Testing eleven moments of four fermion modes

The c are fermion operators, and n = c†c. Does any state have these means?
  (a) ⟨n₂⟩ = 0.5, ⟨n₃⟩ = 0.6, ⟨n₄⟩ = 0.4, ⟨n₁n₂⟩ = 0.4, ⟨n₁n₃⟩ = 0.1, ⟨n₂n₄⟩ = 0, ⟨c†₂c₃⟩ = 0.2, ⟨c†₂c₄⟩ = 0.4, ⟨n₁c†₂c₃⟩ = 0.2, ⟨n₂c†₁c₃⟩ = −0.2, ⟨c†₁c†₄c₃c₂⟩ = −0.1
  (b) ⟨n₂⟩ = 0.7, ⟨n₃⟩ = 0.7, ⟨n₄⟩ = 0.4, ⟨n₁n₂⟩ = 0.1, ⟨n₁n₃⟩ = 0.2, ⟨n₂n₄⟩ = 0, ⟨c†₂c₃⟩ = 0.1, ⟨c†₂c₄⟩ = 0.3, ⟨n₁c†₂c₃⟩ = 0.1, ⟨n₂c†₁c₃⟩ = 0, ⟨c†₁c†₄c₃c₂⟩ = 0.4
  (c) ⟨n₂⟩ = 0.65, ⟨n₃⟩ = 0.75, ⟨n₄⟩ = 0.6, ⟨n₁n₂⟩ = 0.45, ⟨n₁n₃⟩ = 0.2, ⟨n₂n₄⟩ = 0.05, ⟨c†₂c₃⟩ = 0.4, ⟨c†₂c₄⟩ = 0.35, ⟨n₁c†₂c₃⟩ = 0.5, ⟨n₂c†₁c₃⟩ = −0.45, ⟨c†₁c†₄c₃c₂⟩ = −0.05
  (d) ⟨n₂⟩ = 0.85, ⟨n₃⟩ = 0.9, ⟨n₄⟩ = 0.25, ⟨n₁n₂⟩ = 0, ⟨n₁n₃⟩ = 0.05, ⟨n₂n₄⟩ = 0.05, ⟨c†₂c₃⟩ = 0.15, ⟨c†₂c₄⟩ = 0.4, ⟨n₁c†₂c₃⟩ = 0, ⟨n₂c†₁c₃⟩ = 0, ⟨c†₁c†₄c₃c₂⟩ = 0.2

(a) For A = x₁·c†₁c₂ + x₂·c†₁c₃ + x₃·n₂ + x₄·c†₂c₄ with real x, every state has ⟨A†A⟩ = xᵀMx ≥ 0 (the G condition). Here Mᵢⱼ is the real part of ⟨Oᵢ†Oⱼ⟩, for the operators O in A. The given means are real, so the adjoint of each operator has the same mean:
  M₁₁ = ⟨n₂⟩ − ⟨n₁n₂⟩; M₁₂ = ⟨c†₂c₃⟩ − ⟨n₁c†₂c₃⟩; M₁₃ = 0; M₁₄ = 0
  M₂₂ = ⟨n₃⟩ − ⟨n₁n₃⟩; M₂₃ = ⟨n₂c†₁c₃⟩; M₂₄ = −⟨c†₁c†₄c₃c₂⟩
  M₃₃ = ⟨n₂⟩; M₃₄ = ⟨c†₂c₄⟩
  M₄₄ = ⟨n₄⟩ − ⟨n₂n₄⟩
With the given numbers, M = [[0.1, 0, 0, 0], [0, 0.5, −0.2, 0.1], [0, −0.2, 0.5, 0.4], [0, 0.1, 0.4, 0.4]]. No principal 2 × 2 minor is negative. Completing squares,
  10xᵀMx = x₁² + (1/4)(x₂ + 4x₃ + 4x₄)² + (−3x₂ + x₃)² − (17/4)x₂².

The squared forms are independent, so a negative coefficient makes xᵀMx negative for some x, and no state has these means. For example, A = 2n₂ + c†₁c₃ − 2c†₂c₄ demands 4⟨n₂⟩ + ⟨n₃⟩ + 4⟨n₄⟩ − 8⟨c†₂c₄⟩ − ⟨n₁n₃⟩ − 4⟨n₂n₄⟩ + 4⟨n₂c†₁c₃⟩ + 4⟨c†₁c†₄c₃c₂⟩ ≥ 0, but 4·0.5 + 0.6 + 4·0.4 − 8·0.4 − 0.1 + 4·(−0.2) + 4·(−0.1) = −0.3.

(b) With the given numbers, M = [[0.6, 0, 0, 0], [0, 0.5, 0, −0.4], [0, 0, 0.7, 0.3], [0, −0.4, 0.3, 0.4]]. Completing squares,
  10xᵀMx = 6x₁² + (1/5)(5x₂ − 4x₄)² + (1/20)(15x₃ + 4x₄)² − (17/4)x₃².

No state has these means: A = −n₂ + 2c†₁c₃ + 2c†₂c₄ demands ⟨n₂⟩ + 4⟨n₃⟩ + 4⟨n₄⟩ − 4⟨c†₂c₄⟩ − 4⟨n₁n₃⟩ − 4⟨n₂n₄⟩ − 4⟨n₂c†₁c₃⟩ − 8⟨c†₁c†₄c₃c₂⟩ ≥ 0, but 0.7 + 4·0.7 + 4·0.4 − 4·0.3 − 4·0.2 − 8·0.4 = −0.1.

(c) With the given numbers, M = [[0.2, −0.1, 0, 0], [−0.1, 0.55, −0.45, 0.05], [0, −0.45, 0.65, 0.35], [0, 0.05, 0.35, 0.55]]. Completing squares,
  20xᵀMx = (2x₁ − x₂)² + (1/10)(10x₂ − 9x₃ + x₄)² + (1/490)(49x₃ + 79x₄)² − (90/49)x₄².

No state has these means: A = 2n₂ + c†₁c₂ + 2c†₁c₃ − c†₂c₄ demands 5⟨n₂⟩ + 4⟨n₃⟩ + ⟨n₄⟩ + 4⟨c†₂c₃⟩ − 4⟨c†₂c₄⟩ − ⟨n₁n₂⟩ − 4⟨n₁n₃⟩ − ⟨n₂n₄⟩ − 4⟨n₁c†₂c₃⟩ + 8⟨n₂c†₁c₃⟩ + 4⟨c†₁c†₄c₃c₂⟩ ≥ 0, but 5·0.65 + 4·0.75 + 0.6 + 4·0.4 − 4·0.35 − 0.45 − 4·0.2 − 0.05 − 4·0.5 + 8·(−0.45) + 4·(−0.05) = −0.05.

(d) With the given numbers, M = [[0.85, 0.15, 0, 0], [0.15, 0.85, 0, −0.2], [0, 0, 0.85, 0.4], [0, −0.2, 0.4, 0.2]]. Completing squares,
  20xᵀMx = (1/17)(17x₁ + 3x₂)² + (1/17)(17x₃ + 8x₄)² + (4/17)(−17x₂ + x₄)² − (876/17)x₂².

No state has these means: A = −n₂ + c†₁c₃ + 3c†₂c₄ demands ⟨n₂⟩ + ⟨n₃⟩ + 9⟨n₄⟩ − 6⟨c†₂c₄⟩ − ⟨n₁n₃⟩ − 9⟨n₂n₄⟩ − 2⟨n₂c†₁c₃⟩ − 6⟨c†₁c†₄c₃c₂⟩ ≥ 0, but 0.85 + 0.9 + 9·0.25 − 6·0.4 − 0.05 − 9·0.05 − 6·0.2 = −0.1.